Ground-state bootstrap of three coupled Kerr oscillators with two-photon driving

Bosonic modes a, b and c have, with no cut-off on the number of quanta,
  H = a†²a² + b†²b² + 2b†b + 0.5c†²c² + 2c†c − 2(c†² + c²) + 0.25(a†b† + ab) + 0.25(a†c + c†a).
Bound its lowest eigenvalue E₀ on both sides.

Bounds, including derived ones, are rounded outwards (lower ones down, upper ones up). Widths and growth factors come from the printed numbers.

Means are taken in a ground state, averaged over (a, b, c) → (−a, −b, −c) and complex conjugation, so they are real. The equations of motion are
  [a, H] = 2a†a² + 0.25b† + 0.25c
  [b, H] = 2b†b² + 0.25a† + 2b
  [c, H] = c†c² + 0.25a − 4c† + 2c
Stationarity, ⟨[O, H]⟩ = 0, gives
  O = a²: 4⟨a†a³⟩ + 2⟨a²⟩ + 0.5⟨b†a⟩ + 0.5⟨ac⟩ = 0
  O = a†b: −2⟨a†b†a²⟩ + 2⟨b†²ab⟩ + 0.25⟨a²⟩ + 2⟨b†a⟩ − 0.25⟨b²⟩ − 0.25⟨c†b⟩ = 0
  O = ab: 2⟨a†a²b⟩ + 2⟨b†ab²⟩ + 0.25⟨a†a⟩ + 2⟨ab⟩ + 0.25⟨b†b⟩ + 0.25⟨bc⟩ + 0.25 = 0
  O = b²: 4⟨b†b³⟩ + 0.5⟨b†a⟩ + 6⟨b²⟩ = 0
  O = c²: 2⟨c†c³⟩ + 0.5⟨ac⟩ + 5⟨c²⟩ − 8⟨c†c⟩ − 4 = 0
No operator lowers the ground energy, so ⟨O†[H, O]⟩ ≥ 0:
  O = a: −2⟨a†²a²⟩ − 0.25⟨ab⟩ − 0.25⟨c†a⟩ ≥ 0
  O = a†: 2⟨a†²a²⟩ + 4⟨a†a⟩ + 0.25⟨ab⟩ + 0.25⟨c†a⟩ ≥ 0
  O = b: −2⟨b†²b²⟩ − 0.25⟨ab⟩ − 2⟨b†b⟩ ≥ 0
  O = b†: 2⟨b†²b²⟩ + 0.25⟨ab⟩ + 6⟨b†b⟩ + 2 ≥ 0
  O = a†a: −0.25⟨ab⟩ − 0.25⟨c†a⟩ ≥ 0
  O = a†b: 2⟨a†²b†a²b⟩ − 2⟨a†b†²ab²⟩ − 0.25⟨a†a²b⟩ + 2⟨a†b†ab⟩ + 0.25⟨b†ab²⟩ + 0.25⟨b†c†ab⟩ − 2⟨b†²b²⟩ − 0.5⟨ab⟩ − 2⟨b†b⟩ ≥ 0

For a short certificate, H equals −3.7 + Σ v†Gv, where the positive pivots of G's Gaussian elimination show that it is a sum of squares:
  v = (c², b†b, a†a, 1), G = [0.5, 0, 0, −1.11; 0, 1, 0, −0.1; 0, 0, 1, −0.68; −1.11, −0.1, −0.68, 3.02], pivots ≈ 0.50, 1.0, 1.0, 0.083
    v†Gv = a†²a² + b†²b² + 0.5c†²c² − 0.36a†a + 0.8b†b − 1.11(c†² + c²) + 3.02
  v = (c, b, a, c†, a†), G = [1.43, 0, 0.39, −0.89, 0.21; 0, 1.2, 0, 0, 0.25; 0.39, 0, 0.25, −0.21, 0; −0.89, 0, −0.21, 0.57, −0.14; 0.21, 0.25, 0, −0.14, 0.11], pivots ≈ 1.4, 1.2, 0.14, 0.0086, 0.0026
    v†Gv = 0.36a†a + 0.25(a†b† + ab) + 0.25(a†c + c†a) + 1.2b†b − 0.89(c†² + c²) + 2c†c + 0.68
So E₀ ≥ −3.7.

By themselves, squares O†O with O above degree 2 add nothing, since their leading terms can't cancel. They count in the rows that impose both ⟨O†O⟩ ≥ 0 and ⟨O†[H, O]⟩ ≥ 0. The table has the least and greatest ⟨H⟩ that the constraints allow, for all O up to a degree, from exactly checked semidefinite duals. The width between them is relative to 0.418, the best upper bound's gain over the best coherent state, whose energy is about −2.313.

constraints | free moments | lower | upper | width | seconds
squares only | 78 | −3.175 | none | — | 0.2
both, degree 2 | 144 | −3.160 | −1.884 | 3.1 | 1
both, degree 3 | 502 | −2.7372 | −2.661 | 0.18 | 91

A trial state with 18 oscillator states a mode gives E₀ ≤ −2.7305. With constraints left out at degree 3, each bound's distance from the opposite end of the best interval, [−2.7372, −2.7305], grows by the factor in brackets:

restriction | lower | upper
O above degree 2 only annihilates | −3.061 (×49) | −2.359 (×5.0)
O above degree 2 has at most one creation operator | −2.747 (×2.5) | −2.548 (×2.5)
no O above degree 2 mixes modes | −2.767 (×5.4) | −2.503 (×3.1)
⟨O†[H, O]⟩ ≥ 0 only to degree 2, stationarity kept | −2.7377 (×1.1) | −2.602 (×1.8)
⟨O†O⟩ only to degree 2 | −2.817 (×13) | −2.482 (×3.3)

With ⟨H⟩ at most the trial state's energy, the constraints bound other means, beside uncertified values.

mean of | certified at degree 3 | an optimum with squares only
a†a | [0.777, 0.859] | 0.75
b†b | [0.00993, 0.01070] | 0.013
c†c | [1.672, 1.742] | 1.76
a†²a² | [0.0547, 0.0589] | 0.030
a†² + a² | [0.235, 0.263] | 0.20
a†b + b†a | [−0.0437, −0.0387] | −0.027
a†b† + ab | [−0.2626, −0.2615] | −0.30
a†b†ab | [0.01710, 0.01725] | 0.032

The best coherent state, rounded to a = 0.6, b = −0.1 and c = −1.4, gives E₀ ≤ −2.299. The ratio ⟨a†²a²⟩/⟨a†a⟩² is in [0.074, 0.098], so the number distribution is narrower than Poisson's. The covariance of a†a and b†b is positive, in [0.0079, 0.0096].